Four spinless fermions on a ring with a barrier

Four spinless fermions (ħ = m = 1) move in the continuum on a ring of circumference 8, with −4 ≤ x ≤ 4, in the potential v(x) = 0.2χ[−0.25, 0.25], where χ is 1 on its interval and 0 elsewhere. They have the Rydberg-dressed repulsion w(r) = 2/[1 + (r/2)⁶] along the chord r = (8/π)|sin(πΔx/8)|. E is the lowest level without flux. What does a flux Φ of half a quantum do?

Bounds, including those on w and one-particle levels, are rounded outwards (lower ones down, upper ones up). Gaps come from the printed numbers.

The lowest one-particle levels are:
Φ | orbital | free wavenumber | energy to first order in v | certified at least
0 | 1 | 0 | 0 + 0.013 | 0.011
0 | 2, 3 | ±(1/4)π | 0.308 + 0.013 ± 0.012 | 0.308, 0.332
0 | 4, 5 | ±(1/2)π | 1.234 + 0.012 ± 0.011 | 1.234, 1.257
0 | 6, 7 | ±(3/4)π | 2.776 + 0.013 ± 0.010 | 2.778, 2.798
½ | 1, 2 | ±(1/8)π | 0.077 + 0.013 ± 0.012 | 0.077, 0.100
½ | 3, 4 | ±(3/8)π | 0.694 + 0.012 ± 0.012 | 0.694, 0.718
½ | 5, 6 | ±(5/8)π | 1.928 + 0.012 ± 0.011 | 1.929, 1.950
Dropping w gives E ≥ 0.011 + 0.308 + 0.332 + 1.234 = 1.885, and w ≥ w(8/π) ≥ 0.380 for each of six pairs raises that to 4.165.

A preliminary trial state gives E ≤ 8.11. Bazley's inequality w ≥ P[P(w + c)⁻¹P]⁻¹P − c holds for any projection P and shift c > 0. If P keeps the orbital products with energy under the cutoff 8.11 + 6c, all others stay at or above 8.11, and a finite matrix gives the bound. Projected singly, the pairs in the orbitals (1,2,3,4), even or odd under exchange, would trade means for harmonic means:
pair | number | ⟨w⟩ | 1/⟨1/(w + 0.5)⟩ − 0.5
(1,2) odd | 1 | 1.255 − 0.462 ≈ 0.793 | 0.659
(1,3) odd | 1 | 1.252 − 0.443 ≈ 0.809 | 0.670
(1,4) odd | 1 | 1.255 + 0.031 ≈ 1.286 | 1.121
(2,3) odd | 1 | 1.270 + 0.014 ≈ 1.284 | 1.118
(2,4) odd | 1 | 1.255 − 0.198 ≈ 1.057 | 0.812
(3,4) odd | 1 | 1.255 − 0.202 ≈ 1.053 | 0.810
First order is about 1.885 + 0.793 + 0.809 + 1.286 + 1.284 + 1.057 + 1.053 ≈ 8.167. The cutoff 11.11 keeps 132 states and gives 8.100. The best trial state's main configurations in the first eight orbitals have these uncertified weights.
orbitals | energy | in that matrix's lowest state | in the best trial state
(1,2,3,4) | 0.011 + 0.308 + 0.332 + 1.234 = 1.885 | 0.9819 | 0.9818
(1,2,5,6) | 0.011 + 0.308 + 1.257 + 2.778 = 4.354 | 0.0046 | 0.0046
(1,2,4,7) | 0.011 + 0.308 + 1.234 + 2.798 = 4.351 | 0.0046 | 0.0046
(1,3,4,6) | 0.011 + 0.332 + 1.234 + 2.778 = 4.355 | 0.0043 | 0.0043
(1,3,5,7) | 0.011 + 0.332 + 1.257 + 2.798 = 4.398 | 0.0041 | 0.0041
all others | – | 0.0005 | 0.0006

Rayleigh–Ritz gives upper bounds, and gaps are relative to w's effect, 6.22.
c | cutoff | states | lower | upper | gap | time
0.5 | 11.11 | 132 | 8.1006 | 8.1085 | 0.13% | 80 ms
1.5 | 17.11 | 377 | 8.10666 | 8.10684 | 0.0029% | 0.17 s
3 | 26.11 | 950 | 8.106789 | 8.106819 | 0.00048% | 0.65 s
So 8.106789 ≤ E ≤ 8.106819. The trial state has ⟨Σw⟩ ≈ 6.17 and largest natural occupations 1.000, 0.996, 0.995, 0.991.

The same method encloses the other state.
state | bound without w | main orbitals and weight | lower | upper | minus E
lowest level at Φ = ½ | 1.589 | (1,2,3,4), 98% | 7.812217 | 7.812246 | [−0.294602, −0.294543]
The flux lowers the ground state by between 0.294543 and 0.294602.

Other repulsions give:
w | ground state at Φ = 0 | at Φ = ½ | shift
0.2/[1 + (r/2)⁶] | [2.51517, 2.51519] | [2.21845, 2.21846] | [−0.29674, −0.29671]
0.5/[1 + (r/2)⁶] | [3.45347, 3.45349] | [3.15721, 3.15723] | [−0.29628, −0.29624]
1/[1 + (r/2)⁶] | [5.01080, 5.01086] | [4.71523, 4.71526] | [−0.29563, −0.29554]
3/[1 + (r/2)⁶] | [11.18395, 11.18423] | [10.89021, 10.89039] | [−0.29402, −0.29356]